Cluster expansion of a lattice gas on the honeycomb lattice: how to share the energy among clusters

The infinite honeycomb lattice consists of the integer points (x, y) with x − y not divisible by 3, with metric R² = x² + xy + y². Each site has an occupation n = 0 or 1, and H = Σ V nᵢnⱼ + Σ W nᵢnⱼnₖ + Σ Y nᵢnⱼnₖnₗ − Σ μ nᵢ, counting each pair once, with couplings labelled by symmetry class. W₁ acts on every image of the triangle (1,0), (2,0), (0,1) (3 per site). W₂ acts on every image of the right triangle (−1,0), (1,0), (0,1) (6 per site). W₃ acts on every image of the straight row (−1,0), (1,0), (2,0) (3 per site). Y acts on every image of the 4-site cluster (1,0), (2,0), (0,1), (0,2) (3 per site).

class | R² | example | pairs per site
1 | 1 | (1,0) to (0,1) | 3/2
3 | 4 | (−1,0) to (1,0) | 3/2

Bound the ground-state energy per site, E₀, for (V₁, V₃, W₁, W₂, W₃, Y, μ) = (8, −1, 1, −1, 1, 1, 22), (4, 1, −1, −1, 1, 1, 8) and (8, 1, 1, 1, −1, 1, 24).

Lower bounds given as decimals are rounded down. Gaps come from the printed bounds.

With spatial averages θ = ⟨n⟩, P = ⟨nᵢnⱼ⟩, T = ⟨nᵢnⱼnₖ⟩ and U = ⟨nᵢnⱼnₖnₗ⟩, the energy per site is E = (3/2)V₁P₁ + (3/2)V₃P₃ + 3W₁T₁ + 6W₂T₂ + 3W₃T₃ + 3YU − μθ. If a cluster's energy ε averages to E over its symmetry images, then E₀ ≥ min ε. Equal shares divide each coefficient by the number of such terms in the cluster. Optimized shares, from a linear program, move weight between terms that are congruent under the lattice's symmetries. Consistent marginals also allow differences of congruent products that are not in H, which average to zero too. Every bound is checked exactly on all states. The clusters need not be nested, and a site's letter also stands for its value.

sites | cluster | terms in θ, P₁, P₃, T₁, T₂, T₃, U | states up to symmetry
8 | a (1,0), b (2,0), c (−1,1), d (0,1), e (2,1), f (3,1), g (0,2), k (1,2) | 8, 8, 3, 10, 12, 2, 6 | 88
10 | a (0,−1), b (1,−1), c (−1,0), d (1,0), e (2,0), f (−1,1), g (0,1), k (2,1), l (0,2), m (1,2) | 10, 11, 6, 14, 24, 4, 12 | 288
12 | a (0,−2), b (2,−2), c (0,−1), d (1,−1), e (−2,0), f (−1,0), g (1,0), k (2,0), l (−1,1), m (0,1), o (−2,2), p (0,2) | 12, 12, 9, 18, 24, 6, 12 | 430

For (8, −1, 1, −1, 1, 1, 22), take vacancies only at (0,−1), (5,0), (0,1), (2,1), (1,3), (1,5), with periods (3,3), (−3,6) (18-site 3×3 cell). Its moments (θ, P₁, P₃, T₁, T₂, T₃, U) are (2/3, 1/3, 5/9, 1/9, 1/3, 2/9, 1/9), so E₀ ≤ −73/6. The table gives a lowest state of each cluster under equal shares, and its lower bounds. Gaps, in brackets, are relative to the ordering energy (a uniformly random configuration’s energy minus this one’s), −131/16 + 73/6 = 191/48. Consistent marginals gain nothing over optimized shares on these clusters.

sites | lowest state | equal | optimized
8 | 11100111 | −33/2 (109%) | −63/5 (11%)
10 | 1011001101 | −711/55 (19%) | −63/5 (11%)
12 | 110111010111 | −16 (96%) | −63/5 (11%)

So −63/5 ≤ E₀ ≤ −73/6. On 8 sites equal shares pick 11100111, which, averaged over the cluster's symmetries, gives ⟨abg⟩ = 1 but ⟨ade⟩ = 0, although these are congruent.

For (4, 1, −1, −1, 1, 1, 8), take vacancies only where x − y ≡ 1, 4, 8, 11 mod 15 (10-site cell). Its moments are (3/5, 1/5, 4/15, 1/15, 2/15, 0, 0), so E₀ ≤ −21/5. Gaps, in brackets, are relative to the ordering energy, −43/16 + 21/5 = 121/80. Consistent marginals gain nothing over optimized shares on these clusters.

sites | lowest state | equal | optimized
8 | 11101111 | −23/4 (102%) | −13/3 (8.8%)
10 | 0110101111 | −4.562 (24%) | −13/3 (8.8%)
12 | 110111010111 | −5 (53%) | −13/3 (8.8%)

So −13/3 ≤ E₀ ≤ −21/5. On 8 sites equal shares pick 11101111, which gives ⟨ak⟩ = 1 but ⟨de⟩ = 0.

For (8, 1, 1, 1, −1, 1, 24), take particles only where x − y ≡ 1 mod 3 (2-site cell). Its moments are (1/2, 0, 0, 0, 0, 0, 0), so E₀ ≤ −12. Gaps, in brackets, are relative to the ordering energy, −123/16 + 12 = 69/16. Consistent marginals gain nothing over optimized shares on these clusters. An entry “same” repeats the bound to its left.

sites | lowest state | equal | optimized
8 | 01110101 | −27/2 (35%) | −12
10 | 0110101001 | −12 | same
12 | 110011110011 | −77/6 (19%) | −12

So E₀ = −12. On 8 sites equal shares pick 01110101, which gives ⟨c⟩ = 1 but ⟨a⟩ = 1/2.

The linear programs for the two largest clusters took 0.1 s on 10 sites and 0.2 s on 12 sites.